Casimir bounds for a Heisenberg magnet on the infinite square lattice of coupled ladders

Site i has spin sᵢ and spin vector Sᵢ (ħ = 1), for which its name also stands. Letters name the sites of a cell, subscripts give the cell's coordinates, and H is the sum of h over all translations. Enclose the ground-state energy per cell, e₀, for
  (a) h = 5a₀₀·b₀₀ + a₁₀·b₀₀ + 5a₀₀·a₀₁ + 5b₀₀·b₀₁, with all spins 3/2
  (b) h = 3a₀₀·b₀₀ + 2a₁₀·b₀₀ + 3a₀₀·a₀₁ + 3b₀₀·b₀₁, with all spins 1
  (c) h = a₀₀·b₀₀ + a₁₀·b₀₀ + 2a₀₀·a₀₁ + 2b₀₀·b₀₁, with all spins 3/2
  (d) h = 3a₀₀·b₀₀ + 3a₁₀·b₀₀ + a₀₀·a₀₁ + b₀₀·b₀₁, with all spins 3/2

(a) Giving each term its own lowest eigenvalue, e₀ ≥ −60. Larger blocks can do better, and the addition of angular momenta solves some of them. Translates of a term count as the same term.

If the spins of two groups of sites add up to p ≥ q, the scalar product of their spin vectors is at least −q(p + 1). Allowing stars (a site with some of its neighbours), write h as the sum of the left sides in
  (3/2)a₀₁·(a₀₀ + b₀₁ + a₀₂) ≥ −(3/2)·(3/2)·(11/2) = −99/8
  a₁₁·(a₁₀ + b₀₁ + b₁₁ + a₁₂) ≥ −(3/2)·7 = −21/2
  (5/2)b₀₁·(b₀₀ + a₀₁ + b₀₂) ≥ −(5/2)·(3/2)·(11/2) = −165/8
The shared terms add up: (3/2)·2 + 1·2 = 5 for a₀₀·a₀₁; 3/2 + 1 + 5/2 = 5 for a₀₀·b₀₀; (5/2)·2 = 5 for b₀₀·b₀₁. So e₀ ≥ −87/2 = −43.5. Allowing bipartite blocks (two groups with every bond between them) gains nothing.

For an upper bound, take the state, repeated under the translations (x, y) with y even, with
  a₀₀ᶻ = b₀₁ᶻ = 3/2, a₀₁ᶻ = b₀₀ᶻ = −3/2
A bond between separate factors of the state gives ⟨Sᵢᶻ⟩⟨Sⱼᶻ⟩. Two cells give e₀ ≤ [5·(3/2)·(−3/2) + (−3/2)·(3/2) + 5·(3/2)·(−3/2) + 5·(−3/2)·(3/2) + 5·(−3/2)·(3/2) + (3/2)·(−3/2) + 5·(−3/2)·(3/2) + 5·(3/2)·(−3/2)]/2 = −36.

Hence −43.5 ≤ e₀ ≤ −36, a gap of 21% of the trial energy's depth below the spectrum's mean (at 0).

(b) Term by term, e₀ ≥ −22.

Allowing stars, write h as the sum of the left sides in
  (3/2)a₁₁·(a₁₀ + b₀₁ + b₁₁ + a₁₂) ≥ −(3/2)·1·5 = −15/2
  b₀₁·(b₀₀ + a₀₁ + b₀₂) ≥ −1·4 = −4
  (1/2)b₀₁·(b₀₀ + a₀₁ + a₁₁ + b₀₂) ≥ −(1/2)·1·5 = −5/2
Here (3/2)·2 = 3 for a₀₀·a₀₁; 3/2 + 1/2 = 2 for a₁₀·b₀₀; 3/2 + 1 + 1/2 = 3 for a₀₀·b₀₀; 1·2 + (1/2)·2 = 3 for b₀₀·b₀₁. So e₀ ≥ −14. Allowing bipartite blocks gains nothing.

For an upper bound, take the state, repeated under the translations (x, y) with y even, with
  a₀₀ᶻ = b₀₁ᶻ = 1, a₀₁ᶻ = b₀₀ᶻ = −1
Two cells give e₀ ≤ [3·(−1) + 2·(−1) + 3·(−1) + 3·(−1) + 3·(−1) + 2·(−1) + 3·(−1) + 3·(−1)]/2 = −11.

Hence −14 ≤ e₀ ≤ −11, a gap of 27% of the trial energy's depth below the spectrum's mean (at 0).

(c) Term by term, e₀ ≥ −45/2.

Allowing stars, write h as the sum of the left sides in
  a₁₁·(a₁₀ + b₀₁ + b₁₁ + a₁₂) ≥ −(3/2)·7 = −21/2
  b₀₁·(b₀₀ + b₀₂) ≥ −(3/2)·4 = −6
Here 1·2 = 2 for a₀₀·a₀₁, b₀₀·b₀₁. So e₀ ≥ −33/2 = −16.5. Allowing bipartite blocks gains nothing.

For an upper bound, take the state, repeated under the translations (x, y) with y even, with
  a₀₀ᶻ = b₀₁ᶻ = 3/2, a₀₁ᶻ = b₀₀ᶻ = −3/2
Two cells give e₀ ≤ [(3/2)·(−3/2) + (−3/2)·(3/2) + 2·(3/2)·(−3/2) + 2·(−3/2)·(3/2) + (−3/2)·(3/2) + (3/2)·(−3/2) + 2·(−3/2)·(3/2) + 2·(3/2)·(−3/2)]/2 = −27/2 = −13.5.

Hence −16.5 ≤ e₀ ≤ −13.5, a gap of 22% of the trial energy's depth below the spectrum's mean (at 0).

(d) Term by term, e₀ ≥ −30.

Allowing stars, write h as the sum of the left sides in
  2a₁₀·(b₀₀ + b₁₀) ≥ −2·(3/2)·4 = −12
  (1/2)a₁₁·(a₁₀ + b₀₁ + b₁₁ + a₁₂) ≥ −(1/2)·(3/2)·7 = −21/4
  (1/2)b₀₁·(b₀₀ + a₀₁ + a₁₁ + b₀₂) ≥ −21/4
Here 2 + 1/2 + 1/2 = 3 for a₁₀·b₀₀, a₀₀·b₀₀; (1/2)·2 = 1 for a₀₀·a₀₁, b₀₀·b₀₁. So e₀ ≥ −45/2 = −22.5. Allowing bipartite blocks gains nothing.

For an upper bound, take the state, repeated under the translations (x, y) with y even, with
  a₀₀ᶻ = b₀₁ᶻ = 3/2, a₀₁ᶻ = b₀₀ᶻ = −3/2
Two cells give e₀ ≤ [3·(3/2)·(−3/2) + 3·(−3/2)·(3/2) + (3/2)·(−3/2) + (−3/2)·(3/2) + 3·(−3/2)·(3/2) + 3·(3/2)·(−3/2) + (−3/2)·(3/2) + (3/2)·(−3/2)]/2 = −18.

Hence −22.5 ≤ e₀ ≤ −18, a gap of 25% of the trial energy's depth below the spectrum's mean (at 0).